Building the Kantorovich potential of four electrons on 13 sites of a body-centred cubic lattice

A finite lattice model has four electrons, at most one per site. With coordinates in units of 1/√3, the sites are A (1,2,0), B (3,2,0), C (0,1,1), D (2,1,1), E (0,3,1), F (2,3,1), G (3,0,2), H (1,2,2), J (3,2,2), K (2,1,3), L (4,1,3), M (2,3,3), P (3,2,4). The Coulomb pair energy 60/r is rounded to w = 60, 52, 37, 31, 30, 26, 24, 23, 21 at squared distances r² = 1, 4/3, 8/3, 11/3, 4, 16/3, 19/3, 20/3, 8. The mean occupations are ρ = A 0.25, B 0.25, C 0.15, D 0.5, E 0.15, F 0.4, G 0.2, H 0.55, J 0.55, K 0.4, L 0.15, M 0.3, P 0.15. A plan is a mixture of configurations (lists of occupied sites) with these means, and V is the least mean repulsion of any plan. No quantum state with these occupations has less.

The pair energies are
   B  C  D  E  F  G  H  J  K  L  M  P
A 52 60 60 60 60 30 52 37 31 24 31 23
B    31 60 31 60 37 37 52 31 31 31 26
C       52 52 37 31 60 31 37 23 30 24
D          37 52 60 60 60 52 37 37 31
E             52 24 60 31 30 21 37 24
F                31 60 60 37 30 52 31
G                   37 52 60 60 31 37
H                      52 60 31 60 37
J                         60 60 60 52
K                            52 52 60
L                               37 60
M                                  60

Given any potential u on the sites, call a configuration's repulsion minus its sum of u its net energy. If c is the lowest of the 715 net energies, averaging gives V ≥ c + Σ u_i ρ_i. Start from the Hartree potential Σ_{j≠i} w_ij ρ_j, rounded: u = A 169, B 163, C 158, D 184, E 155, F 181, G 164, H 182, J 183, K 177, L 154, M 172, P 155. The lowest is CFGP, with c = 191 − 158 − 181 − 164 − 155 = −467, so V ≥ −467 + 696.65 = 229.65.

If every lowest configuration has at most k electrons in a set S, but ρ(S) > k, raising u on S by δ gains δ(ρ(S) − k), until a fuller configuration ties. Each step scans many sets for an S with a large gain. It lists the configurations that are lowest, then one that ties with them soonest and its present net energy.
1. S = DFHJK has ρ = 2.4 but gets 1 from CFGP. CFKL has 2 there, at 216 − 158 − 181 − 177 − 154 = −454, so δ = 13. Now u = (169, 163, 158, 197, 155, 194, 164, 195, 196, 190, 154, 172, 155), c = −480, V ≥ 247.85.
2. S = ABDGHJKM has ρ = 3 but gets 1 from CFGP, CFKL. CFGM has 2 there, at 212 − 158 − 194 − 164 − 172 = −476, so δ = 4. Now u = (173, 167, 158, 201, 155, 194, 168, 199, 200, 194, 154, 176, 155), c = −484, V ≥ 255.85.
3. S = BDHJ has ρ = 1.85 but gets at most 1 from CFGM, CFGP, CFJK, CFKL, DEFK. BEJK has 2 there, at 235 − 167 − 155 − 200 − 194 = −481, so δ = 3. Now u = (173, 170, 158, 204, 155, 194, 168, 202, 203, 194, 154, 176, 155), c = −487, V ≥ 258.4.
4. S = BDHJLMP has ρ = 2.45 but gets at most 2 from BEJK, CFJK, DEFK. BGHP has 3 there, at 211 − 170 − 168 − 202 − 155 = −484, so δ = 3. Now u = (173, 173, 158, 207, 155, 194, 168, 205, 206, 194, 157, 179, 158), c = −493, V ≥ 259.75.
5. S = ABCDEFHJM has ρ = 3.1 but gets at most 3 from BEJK, BGHP, DFHL, DFHP. DEJM has 4 there, at 262 − 207 − 155 − 206 − 179 = −485, so δ = 8. Now u = (181, 181, 166, 215, 163, 202, 168, 213, 214, 194, 157, 187, 158), c = −517, V ≥ 260.55.
6. S = ACFHJKM has ρ = 2.6 but gets 2 from BEJK, DEJM, DFHL, DFHP. AGHJ has 3 there, at 260 − 181 − 168 − 213 − 214 = −516, so δ = 1. Now u = (182, 181, 167, 215, 163, 203, 168, 214, 215, 195, 157, 188, 158), c = −519, V ≥ 261.15.
7. S = HJKLMP has ρ = 2.1 but gets 2 from AGHJ, BCKM, BEJK, DEJM, DFHL, DFHP, DFKM. AHJP has 3 there, at 253 − 182 − 214 − 215 − 158 = −516, so δ = 3. Now u = (182, 181, 167, 215, 163, 203, 168, 217, 218, 198, 160, 191, 161), c = −525, V ≥ 261.45.
8. S = CDHJK has ρ = 2.15 but gets 2 from AGHJ, AHJP, BCKM, BEJK, DEJM, DFHL, DFHP, DFKM. CFJK has 3 there, at 262 − 167 − 203 − 218 − 198 = −524, so δ = 1. Now u = (182, 181, 168, 216, 163, 203, 168, 218, 219, 199, 160, 191, 161), c = −527, V ≥ 261.6.
9. S = BFHJM has ρ = 2.05 but gets at most 2 from AGHJ, AHJP, BCKM, BEJK, CFJK, DEJK, DEJM, DFHL, DFHP, DFKM. BGHM has 3 there, at 233 − 181 − 168 − 218 − 191 = −525, so δ = 2. Now u = (182, 183, 168, 216, 163, 205, 168, 220, 221, 199, 160, 193, 161), c = −531, V ≥ 261.7.

No set is short now, yet the lowest configurations still can't be mixed into ρ. Maximizing over all potentials at once, a linear program, gives u = (180, 183, 168, 218, 161, 203, 172, 218, 223, 201, 164, 193, 165), c = −533 and V ≥ 261.9. Its lowest configurations do yield a plan, which attains that bound:
probability | configuration | repulsion | sum of u
0.2 | AGHJ | 30 + 52 + 37 + 37 + 52 + 52 = 260 | 793
0.15 | DFHL | 52 + 60 + 37 + 60 + 30 + 31 = 270 | 803
0.15 | DFKM | 52 + 52 + 37 + 37 + 52 + 52 = 282 | 815
0.1 | BDHP | 60 + 37 + 26 + 60 + 31 + 37 = 251 | 784
0.1 | CFJK | 37 + 31 + 37 + 60 + 37 + 60 = 262 | 795
0.1 | DEJM | 37 + 60 + 37 + 31 + 37 + 60 = 262 | 795
0.05 | AHJP | 52 + 37 + 23 + 52 + 37 + 52 = 253 | 786
0.05 | BCKM | 31 + 31 + 31 + 37 + 30 + 52 = 212 | 745
0.05 | BEJK | 31 + 52 + 31 + 31 + 30 + 60 = 235 | 768
0.05 | BHJK | 37 + 52 + 31 + 52 + 60 + 60 = 292 | 825
Hence V = 0.2·260 + 0.15·270 + 0.15·282 + 0.1·251 + 0.1·262 + 0.1·262 + 0.05·253 + 0.05·212 + 0.05·235 + 0.05·292 = 261.9, which is 86.67 below the mean field, Σ_{i<j} w_ij ρ_i ρ_j = 348.57. Relative to that 86.67, the gap was 37% initially, 7.0% after step 2, 1.6% after step 5, 0.52% after step 7 and 0.23% after step 9.